Sums of squares for the gap of a 5-state chain with a matrix-product ground state

On an infinite chain with the states |0⟩, |1⟩, |2⟩, |3⟩, |4⟩, Ω has amplitudes ⋯A(s₁)A(s₂)⋯, where
A(0) = [[2,0,0], [0,−2,0], [0,0,1]]
A(1) = [[0,0,1], [2,0,0], [0,−1,0]]
A(2) = [[0,0,2], [−1,0,0], [0,−1,0]]
A(3) = [[1,0,0], [0,2,0], [0,0,1]]
A(4) = [[0,1,0], [0,0,2], [−1,0,0]]
In H = Σhᵢ, each h projects 2 adjacent sites on the kernel of their density matrix in Ω. Bound the bulk gap Δ.

All bounds are rounded outwards (lower ones down, upper ones up). The percentage width comes from the printed bounds, as does the percentage after “at least”, which is rounded down.

The entries of A(s₁)A(s₂) give the 2-site states that occur in Ω:
(1,1): 4|00⟩ + 2|03⟩ − |14⟩ − 2|24⟩ + 2|30⟩ + |33⟩ + 2|41⟩ − |42⟩
(1,2): 2|04⟩ − |11⟩ − |12⟩ − 2|21⟩ − 2|22⟩ + |34⟩ − 2|40⟩ + 2|43⟩
(1,3): 2|01⟩ + 4|02⟩ + |10⟩ + |13⟩ + 2|20⟩ + 2|23⟩ + |31⟩ + 2|32⟩ + 2|44⟩
(2,1): −4|01⟩ + 2|02⟩ + 4|10⟩ + 2|13⟩ − 2|20⟩ − |23⟩ + 4|31⟩ − 2|32⟩ − 2|44⟩
(2,2): 4|00⟩ − 4|03⟩ + 2|14⟩ − |24⟩ − 4|30⟩ + 4|33⟩ − 2|41⟩ − 2|42⟩
(2,3): −4|04⟩ + 2|11⟩ + 4|12⟩ − |21⟩ − 2|22⟩ + 4|34⟩ + 2|40⟩ + 2|43⟩
(3,1): −|04⟩ − 2|11⟩ + |12⟩ − 2|21⟩ + |22⟩ − |34⟩ − 2|40⟩ − |43⟩
(3,2): −|01⟩ − |02⟩ + 2|10⟩ − 2|13⟩ + 2|20⟩ − 2|23⟩ − |31⟩ − |32⟩ − |44⟩
(3,3): |00⟩ + |03⟩ − 2|14⟩ − 2|24⟩ + |30⟩ + |33⟩ − |41⟩ − 2|42⟩
They span 9 of 25 dimensions. Products of length 2 span all 3×3 matrices and 3 sites have exactly 9 zero-energy states. So on any longer stretch those differ only by their end indices, and Ω is the infinite chain's only one. The range of h, split into the parts P that it does not mix, is the orthogonal complement, spanned by these vectors:
P₁: |03⟩ − |30⟩; |03⟩ + 2|24⟩ + |33⟩ − |42⟩; |00⟩ + |30⟩ − 2|41⟩ + 2|42⟩; |03⟩ + 3|14⟩ + |30⟩ − |33⟩ − |41⟩ − 2|42⟩; 2|00⟩ − 2|14⟩ + 2|24⟩ − |30⟩ − 2|33⟩ − |41⟩
P₂: |32⟩ − |44⟩; |01⟩ − |02⟩ + |10⟩ + |13⟩; |10⟩ − |20⟩ − |31⟩ + |32⟩; 2|01⟩ + |02⟩ − |20⟩ − 2|23⟩ − |32⟩; |13⟩ + |20⟩ + 2|23⟩ − |31⟩ − 2|32⟩ − |44⟩; |01⟩ − |02⟩ + |10⟩ − 3|13⟩ − |20⟩ + 2|23⟩ + 2|31⟩
P₃: |22⟩ + |43⟩; |04⟩ − |11⟩ + |12⟩ + |40⟩; |11⟩ − |12⟩ − 2|21⟩ + |22⟩ + |40⟩; |04⟩ + 2|11⟩ + 2|12⟩ − |22⟩ − 2|34⟩ − |40⟩; 2|04⟩ + 2|11⟩ + |12⟩ + 2|22⟩ + 3|34⟩ − 2|40⟩ − 2|43⟩

The transfer map E(X) = ΣA(s)XA(s)ᵀ is [[5,1,5], [5,8,4], [1,2,2]] on X₁₁,X₂₂,X₃₃ and [[−2,2,0], [−1,0,−2], [−1,−3,3]] on X₁₂,X₂₃,X₃₁ (likewise transposed). From (x − 2)²(x − 11)(x³ − x² − 10x − 22)² = 0 its top eigenvalue is λ = 11, with left eigenvector L = diag(1, 1, 1) and right R = diag(19, 49, 13). The next in modulus is 4.40, so the correlation length is 1.09.

One site has density matrix [[285,0,0,−145,0], [0,138,37,0,0], [0,37,120,0,0], [−145,0,0,228,0], [0,0,0,0,120]]/891. A single mode Σₓe^(ikx)(Oₓ − ⟨O⟩)Ω is orthogonal to Ω, so Δ is at most its energy f/S, where f and S are the Fourier sums over all x of ⟨O₀†HOₓ⟩ and of the connected Cₓ = ⟨O₀†Oₓ⟩. Cₓ and S come from unrounded values. The 9 best distinct bounds from the |s⟩⟨t|, with k the best multiple of π/2 or π/3 for each O:
O | ⟨O⟩ | C₀, C₁, C₂ | f | k | S | Δ ≤
|0⟩⟨1| | 0 | 46/297, −376/9801, −0.00683 | 0.1404 − 0.04866 cos k | 2π/3 | 0.1999 | 0.825
|0⟩⟨2| | 0 | 40/297, −70/9801, −14/9801 | 0.1304 − 0.02725 cos k | π/3 | 0.1361 | 0.859
|0⟩⟨3| | −145/891 | 0.229, 0.0626, 0.0208 | 0.2431 + 0.0006197 cos k | 0 | 0.4104 | 0.594
|0⟩⟨4| | 0 | 40/297, −262/9801, −0.000983 | 0.1306 − 0.03634 cos k | 2π/3 | 0.1645 | 0.905
|1⟩⟨3| | 0 | 76/297, 263/9801, −9/1331 | 0.284 + 0.0508 cos k | π/2 | 0.270 | 1.06
|2⟩⟨4| | 0 | 40/297, 188/9801, 0.00499 | 0.1691 + 0.006601 cos k | 0 | 0.1914 | 0.918
|3⟩⟨0| | −145/891 | 0.293, 0.0626, 0.0208 | 0.4149 + 0.05465 cos k | 0 | 0.4744 | 0.990
|3⟩⟨2| | 0 | 40/297, 188/9801, 0.0105 | 0.1932 + 0.01706 cos k | 0 | 0.2036 | 1.04
|4⟩⟨2| | 0 | 40/297, 188/9801, 0.00499 | 0.1700 − 0.002454 cos k | 0 | 0.1914 | 0.876
Optimizing a plane wave of one tensor B that replaces the A's on 1, 2, 3 sites (36, 180, 900 parameters, 7 s) gives Δ ≤ 0.151, 0.136, 0.134 at k = 0.

Lower bounds. Let εₘ be the least nonzero level of m consecutive terms with open ends. Terms more than 1 apart commute, so their products are ≥ 0, and ‖h‖ ≤ 1. Squaring the block and adding its translates, as Knabe did, then gives Δ ≥ (mεₘ − 1)/(m − 1), which no length below makes positive. More flexibly, a semidefinite program makes Σᵢⱼhᵢhⱼ/(m − |i − j|) − γΣhᵢ/m + Y⊗1 − 1⊗Y ≥ 0 on the block, where Y acts on the excited states of m − 1 terms, within each class of strings that they connect. Over all translates Y cancels and only distant products are missing, so H² ≥ γH and Δ ≥ γ.
m | largest matrix | εₘ ≥ | unknowns in Y | γ | seconds
2 | 42 | 0.0619 | 51 | fails (≈ −0.60) | 0.07
3 | 209 | 0.0779 | 2301 | 0.0944 | 6

What mattered at m = 3. Each version of that inequality is limited by a worst block state (uncertified), whose products at distance 0, 1, … add up to about the best γ, in units of its energy. With Y = 0 it has 36, 55, 9% of its energy on successive terms, whereas Y forces equal shares.
version | % of its energy in the leading parts of h | products by distance | γ
Y = 0 | P₃: 43, P₁: 30, P₂: 27 | 1.000, −1.414, 0.109 | none
no products beyond distance 1 | P₂: 37, P₃: 34, P₁: 29 | 1.000, −1.175 | none
full | P₂: 39, P₃: 34, P₁: 27 | 1.0000, −0.9941, 0.0885 | 0.0944
The best trial state puts 25, 34, 41% of its energy in P₁, P₂, P₃.

So 0.0944 ≤ Δ ≤ 0.134, a width of 30% of the upper bound. The level ε₃ ≤ 0.0780, with 35, 54, 11% of its energy on successive terms, lies at least 17% below Δ: the ends put it inside the bulk gap. A ring of 6 sites has gap 0.133 (uncertified).